Do 4dσ and 5gσ cross in LiH³⁺?

An electron in ℝ³ has H = −½Δ − 3/r_A − 1/r_B in atomic units, with A and B fixed R apart. In ξ = (r_A+r_B)/R and η = (r_B−r_A)/R, the level 4dσ has axial angular momentum m = 0, one node in ξ and 2 nodes in η, and 5gσ has m = 0, no node in ξ and 4 nodes in η (the names are those of the united atom). Are their energies E(R) ever equal?

Bounds are rounded outwards (lower ones down, upper ones up). The column "apart by at least" and the percentage come from the printed bounds.

4dσ starts from charge 4's 4d as −1/2 − (1/70)R². 2sσ, 3pσ and 4dσ never cross, so at large R they end at −9/8 (n = 2 on A), −1/2 (n = 3 on A) and −9/32 (n = 4 on A), 4dσ with parabolic numbers n₁ = 1, n₂ = 2. There it is about −9/32 − 1/R − 2/R².
5gσ starts from charge 4's 5g as −8/25 − 0.001108R². 1sσ, 2pσ, 3dσ, 4fσ and 5gσ never cross, so at large R they end at −9/2 (n = 1 on A), −9/8 (n = 2 on A), −1/2 (n = 1 on B), −1/2 (n = 3 on A) and −9/32 (n = 4 on A), 5gσ with parabolic numbers n₁ = 0, n₂ = 3. There it is about −9/32 − 1/R − 6/R².
These series put 4dσ lower at small R and 5gσ lower at large R.

With E = −2p²/R², 2r_Ar_B(H−E) is the sum of X = −∂(ξ²−1)∂ + p²(ξ²−1) − 4Rξ on ξ > 1 and Y = −∂(1−η²)∂ + p²(1−η²) − 2Rη on |η| < 1. 4dσ pairs X's second eigenvalue α with Y's third β, and 5gσ the lowest with the fifth. As α + β grows with p and vanishes at the level, a level is above a trial energy exactly when its α + β > 0 there. On Laguerre and Legendre series, X and Y are diagonal plus a sum of squares. Dropping the squares beyond a cut gives exact floors under α and β, and zeroing the coefficients beyond it gives ceilings.
At R = 6 and p = 2.8, 4dσ has α ≤ −15 and β ≤ 13, so α + β ≤ −2; 5gσ has α ≥ −23.3 and β ≥ 24.7, so α + β ≥ 1.4. So 4dσ < −2(2.8/6)² < 5gσ.
At R = 10 and p = 4.6, 4dσ has α ≥ −20.9 and β ≥ 22.9, so α + β ≥ 2; 5gσ has α ≤ −34.9 and β ≤ 33.3, so α + β ≤ −1.6. So 5gσ < −2(4.6/10)² < 4dσ.
Hence they cross between 6 and 10. At 10, cuts at N Laguerre and L Legendre terms give:
N | L | 5gσ | 4dσ | apart by at least | time
3 | 6 | [−0.703, −0.403] | [−0.425, −0.386] | overlap | 6 ms
3 | 8 | [−0.485, −0.452] | [−0.407, −0.397] | 0.045 | 6 ms
3 | 10 | [−0.4597, −0.4582] | [−0.4005, −0.3984] | 0.0577 | 6 ms
4 | 12 | [−0.4585, −0.4584] | [−0.3989, −0.3988] | 0.0595 | 7 ms

Bisecting [6, 10], with cuts that enclose each level to 1/30 of their difference before rounding:
R | 4dσ | 5gσ | lower | N, L (each the larger of the two levels')
8 | [−0.4368, −0.4366] | [−0.4433, −0.4431] | 5gσ | 4, 11
7 | [−0.463, −0.462] | [−0.420, −0.418] | 4dσ | 4, 9
7.5 | [−0.449, −0.448] | [−0.433, −0.432] | 4dσ | 4, 10
7.8 | [−0.4414, −0.4413] | [−0.4392, −0.4391] | 4dσ | 4, 11
7.9 | [−0.4390, −0.4389] | [−0.4413, −0.4412] | 5gσ | 4, 11
7.85 | [−0.440180, −0.440179] | [−0.440199, −0.440198] | 5gσ | 5, 13
7.82 | [−0.4410, −0.4409] | [−0.4396, −0.4395] | 4dσ | 4, 11
7.84 | [−0.44043, −0.44041] | [−0.44001, −0.43999] | 4dσ | 4, 11
A crossing lies in [7.84, 7.85], a range of 0.13%. The product RE falls as R grows, by the virial theorem, so the energy there is between 7.85×(−0.44018)/7.84 ≥ −0.44075 and 7.84×(−0.44041)/7.85 ≤ −0.43984, using long cuts for 4dσ's floor at 7.85 and its ceiling at 7.84.

There, uncertified, 4dσ has kinetic energy 0.252, ⟨ξ⟩ = 1.48 and ⟨η⟩ = −0.25 in its eigenfunctions of X and Y, and 5gσ has 0.602, 1.25 and −0.17, so the slopes differ by 0.350/7.84 ≈ 0.045. Both have m = 0, yet the non-crossing rule fails, because α is a further conserved quantity: about −17.5 for 4dσ and −28.3 for 5gσ.

Since RE falls, on a stretch [x, y] the difference 4dσ − 5gσ is at least (y × 4dσ's floor at y − x × 5gσ's ceiling at x)/y:
on [18.8, 20], (18.8×0.362 − 20×0.336)/20 ≥ 0.00428;
on [17.3, 18.8], (17.3×0.375 − 18.8×0.34)/18.8 ≥ 0.00507;
on [15.3, 17.3], (15.3×0.397 − 17.3×0.345)/17.3 ≥ 0.00610;
on [12.7, 15.3], (12.7×0.433 − 15.3×0.354)/15.3 ≥ 0.00541;
on [10.3, 12.7], (10.3×0.457 − 12.7×0.37)/12.7 ≥ 0.000637;
on [10, 10.3], (10×0.458 − 10.3×0.395)/10.3 ≥ 0.0496.
That excludes a crossing from 10 to 20.